Onsager's bound for 100 line charges in a quartic trap

100 classical line charges (or point vortices) move in a plane, each of charge q = 1. A pair at distance r has the energy −qq′ ln r, and the trap gives each particle ρ⁴/4 − ρ²/2, where ρ is its distance from the centre. Enclose the lowest energy E₀.

Bounds are rounded outwards (lower ones down, upper ones up). Gaps come from the printed bounds.

Onsager's idea is to smear each charge over a disc of radius a. By Newton's theorem that can only lower the repulsions, and it adds the self-energy q²(1/8 − ½ ln a). The result is a charged fluid, whose energy is convex in its density, so it can't lie below the fluid's equilibrium.

Averaging over the disc takes ρ² to ρ² + (1/2)a² and ρ⁴ to ρ⁴ + 2a²ρ² + (1/3)a⁴. With a = 0.27 (the best in a scan by steps of 0.01), a disc in the well W = ρ⁴/4 − 1.0729ρ²/2 thus has the true trap energy minus 0.019111. In equilibrium Gauss's law puts the charge y = ρW′ = ρ⁴ − 1.0729ρ² within ρ, so the fluid runs from ρ = 1.0358 to R = 3.2482, where y = 100. Its energy ∫ (−y ln ρ + W) dy is the rise of 0.1875ρ⁸ − 0.625858ρ⁶ + 0.431668ρ⁴ between them, less 5000 ln R, which is −4253.99 with the unrounded edges and coefficients. Correcting 100 trap energies, and removing 100 self-energies of 0.77967, gives E₀ ≥ −4330.05. These other radii do worse:
a | coefficient of ρ²/2 | inner edge | outer edge | self-energy | lower bound
0.07 | −1.0049 | 1.002 | 3.243 | 1.4546 | −4374.9
0.17 | −1.0289 | 1.014 | 3.245 | 1.011 | −4338.5
0.37 | −1.1369 | 1.066 | 3.253 | 0.6221 | −4335.7
0.47 | −1.2209 | 1.105 | 3.26 | 0.5025 | −4351.8
0.67 | −1.4489 | 1.204 | 3.279 | 0.3252 | −4409.9

The best of 300 numerical descents gives −4330.05 ≤ E₀ ≤ −4327.35. Its particles lie at these ρ:
fluid | crystal | 2a | median distance to the nearest particle
1.04–3.25 | 1 at 1.54, 10 at 1.68–1.82, 12 at 2.12–2.21, 10 at 2.43–2.50, 23 at 2.62–2.70, 44 at 2.99–3.08 | 0.54 | 0.44

Overlapping discs account for 10.0% of the gap (uncertified, from unrounded values): 114 pairs within 0.54, the closest at 0.40. The rest is the smeared crystal's energy above the fluid's. Relative to Σq² = 100, the gap is 2.7%.